An infinite doubly bridged ribbon of CdH₂, with a cell of 5.9 bohr and model ions

The chain runs along x with period a = 5.9 bohr, and each cell holds Cd at (0, 0, 0) and H at ±(1/2, 2.85, 0), given as (x/a, y, z) with y and z in bohr. The atoms are clamped model ions, with Z = 2, r_c = 1 for Cd, and Z = 1, r_c = 0 for H (a bare nucleus). They repel as point charges, and attract an electron by −Z[erf(2r/r_c + 2) + erf(2r/r_c − 2)]/2r. Electrons, N = 4 per cell, move in all of three-dimensional space with kinetic energy p²/2 and repulsion 1/r (atomic units). Bound the ground-state energy per cell, e, in the limit of long periodic supercells. Then do the same for a second geometry (chain of edge-sharing tetrahedra), with N = 8. That chain runs along x with period a = 10.6 bohr, and each cell holds Cd at ±(1/4, 0, 0) and H at ±(0, 3.1, 0), ±(1/2, 0, 3.1), given as (x/a, y, z) with y and z in bohr.

Bounds are rounded outwards (lower ones down, upper ones up). Gaps, percentages and bounds on energy differences come from the printed numbers.

From below. Replace the repulsion by erf(r/s)/r with s = 2.5, which is smaller and has a positive Fourier transform. Its energy then lies above its tangent at any reference charge (Onsager). Neutralize each ion by Gaussian clouds ∝ exp(−r²/w²), with the charges Cd 2 (w = 2.6); H 1 (w = 0.67). The electrons become independent, and a cloud of charge q adds q erf(r/√(w² + s²))/r to its ion's potential, which makes it short-ranged:

r | 0.8 | 2 | 3 | 5 | 7
Cd | −0.099 | −0.43 | −0.16 | −0.020 | −0.0017
H | −0.83 | −0.14 | −0.034 | −0.0013 | ≈ 0

The constants per cell are −N/(s√π) = −0.9027 for the electrons' self-energy, −0.9296 for the clouds', and 0.2646 from the leftover repulsions Σqq′ erfc(d/√(w² + w′² + s²))/d between sites at distance d. They come from these pairs, at unrounded d:

pair | d | number per cell | energy
Cd–H | 4.102 | 4 | 0.2220
H–H | 5.700 | 1 | 0.0005
Cd–Cd | 5.900 | 1 | 0.0411
H–H | 5.900 | 2 | 0.0006
others | – | – | 0.0004

Neumann walls can only lower the levels, so cut space at a centred tube of cross-section 14 × 12. Outside it the potential exceeds −0.0077, so nothing there lies below the Fermi level, −0.213. Each screened ion's potential is negative from the walls on, so adding its mirror images lowers the potential inside and makes it periodic. Those bands are certified with 4408 cosine and plane waves, where a Schur complement for the others costs 0.038, and on 24 k-points, where concavity in k costs 0.00098. With both allowances they sum to at least −1.1325, and the occupied ones, with all but the farthest waves' part of that complement, are:

band | parity | near k = 0 | sampled range | electrons | energy
1 | even in y, even in z | −0.356 | −0.356 to −0.272 | 2 | −0.6409
2 | odd in y, even in z | −0.263 | −0.263 to −0.213 | 2 | −0.4792
The energies total −1.1201. Concavity, the farthest waves and rounding take off another 0.0124.

From above. Take Bloch orbitals that vanish on the walls (3933 waves, periodic parts frozen around each of 8 k-points). Confining the electric field to the tube can only raise its energy (Thomson), which bounds the electrostatics by an Ewald sum over mirror images, whose cores only repel. The freezing damps exchange at separation r by no more than a factor 1 − (r/25)², and what lies beyond is negative and dropped.

trial state | kinetic | ions and Hartree ≤ | exchange ≤ | e ≤ | time
unpolarized | 1.2401 | −2.3061 | −0.8985 | −1.964 | 4 s

The lower bound depends on the clouds as follows, each with its own s. The sums list the three constants in the order above, and gaps are relative to the trial state's exchange energy.

clouds | s | constants + bands | e ≥ | gap to −1.964, over 0.8985 | time
points (w = 0) | 3 | −0.7523 − 1.1284 + 0.1105 − 1.0589 | −2.830 | 96% | 18 s
Cd 2 (w = 2.6); H 1 (w = 0.67) | 2.5 | −0.9027 − 0.9296 + 0.2646 − 1.1325 | −2.701 | 82% | 19 s
Cd 1.1 (w = 2.6) + 0.9 (w = 2.7); H 0.6 (w = 0.56) + 0.4 (w = 0.87) | 2.5 | −0.9027 − 0.9215 + 0.2740 − 1.1503 | −2.701 | 82% | 18 s

At fixed clouds, s trades two losses, measured here in the best trial state: the dropped repulsion erfc(r/s)/r, mirror images included, and the energy of the density's fluctuations about its mean.

s | dropped repulsion | fluctuations | constants + bands | e ≥
1.1 | 0.100 | 1.25 | −2.0516 − 1.3652 + 0.1090 − 0.2115 | −3.520
1.8 | 0.223 | 0.552 | −1.2538 − 1.1060 + 0.1701 − 0.6147 | −2.805
2.5 | 0.370 | 0.295 | −0.9027 − 0.9296 + 0.2646 − 1.1325 | −2.701
3.1 | 0.512 | 0.190 | −0.7280 − 0.8173 + 0.3698 − 1.5757 | −2.752
3.8 | 0.693 | 0.122 | −0.5939 − 0.7149 + 0.5156 − 2.0886 | −2.882

The walls can also be moved in. The spreads are the electrons' uncertified rms y and z.

tube | potential outside ≥ | e ≥ (Neumann) | spread | e ≤ (Dirichlet) | spread
11 × 9 | −0.070 | −2.742 | 2.69, 1.14 | −1.870 | 2.31, 1.17
12 × 10 | −0.035 | −2.715 | 2.65, 1.11 | −1.945 | 2.50, 1.17
14 × 12 | −0.0077 | −2.701 | 2.61, 1.09 | −1.964 | 2.56, 1.21

So −2.701 ≤ e ≤ −1.964, a gap of 0.184 per electron. Per cell it is 82% of the trial exchange energy and 38% of the upper bound's size. Narrowing the tube to 11 × 9 costs 0.041 below and 0.094 above. At s = 2.5 the two losses make up 50.2% and 40.0% of the gap, and the band sum's allowances 5.3%, which leaves 4.5% for the rest.

The second chain. With s = 2.5 and the clouds Cd 1.1 (w = 2.4) + 0.9 (w = 2.7); H 0.6 (w = 0.66) + 0.4 (w = 1.2), the pair terms include 0.458 from 8 Cd–H at 4.078, 0.131 from 2 Cd–Cd at 5.300 and 0.002 from 8 Cd–H at 8.533. In a tube of 15 × 15, the floor outside is −0.0061 and the bands fill to −0.277:

band | parity | near k = 0 | sampled range | electrons | energy
1 | even in y, even in z | −0.380 | −0.380 to −0.347 | 2 | −0.738
2 | even in y, even in z | −0.287 | −0.345 to −0.287 | 2 | −0.622
3 | odd in y, even in z | −0.278 | −0.278 to −0.277 | 2 | −0.555
4 | even in y, odd in z | −0.278 | −0.278 to −0.277 | 2 | −0.555
The energies total −2.470. Concavity, the farthest waves and rounding take off another 0.106.

trial state | kinetic | ions and Hartree ≤ | exchange ≤ | e ≤ | time
unpolarized | 2.327 | −4.510 | −1.781 | −3.96 | 2 s

clouds | s | constants + bands | e ≥ | gap to −3.96, over 1.781 | time
points (w = 0) | 3 | −1.505 − 2.257 + 0.235 − 2.365 | −5.90 | 109% | 15 s
Cd 2 (w = 2.5); H 1 (w = 0.89) | 2.5 | −1.805 − 1.849 + 0.575 − 2.547 | −5.63 | 94% | 15 s
Cd 1.1 (w = 2.4) + 0.9 (w = 2.7); H 0.6 (w = 0.66) + 0.4 (w = 1.2) | 2.5 | −1.805 − 1.837 + 0.593 − 2.576 | −5.63 | 94% | 18 s

s | dropped repulsion | fluctuations | constants + bands | e ≥
1.1 | 0.190 | 2.50 | −4.103 − 2.563 + 0.259 − 0.760 | −7.17
1.8 | 0.429 | 1.10 | −2.508 − 2.151 + 0.391 − 1.567 | −5.84
2.5 | 0.718 | 0.587 | −1.805 − 1.837 + 0.593 − 2.576 | −5.63
3.1 | 1.00 | 0.375 | −1.456 − 1.625 + 0.817 − 3.467 | −5.74
3.8 | 1.36 | 0.240 | −1.188 − 1.426 + 1.124 − 4.519 | −6.01

tube | potential outside ≥ | e ≥ (Neumann) | spread | e ≤ (Dirichlet) | spread
11 × 11 | −0.11 | −5.73 | 2.17, 2.17 | −3.85 | 1.99, 1.99
13 × 13 | −0.028 | −5.67 | 2.12, 2.12 | −3.94 | 2.06, 2.06
15 × 15 | −0.0061 | −5.63 | 2.09, 2.09 | −3.96 | 2.10, 2.10

So −5.63 ≤ e ≤ −3.96, a gap of 0.209 per electron. Per formula unit (1 in the first cell and 2 in the second), the second energy minus the first lies between −0.86 and 0.73, though the upper bounds alone differ by −0.02.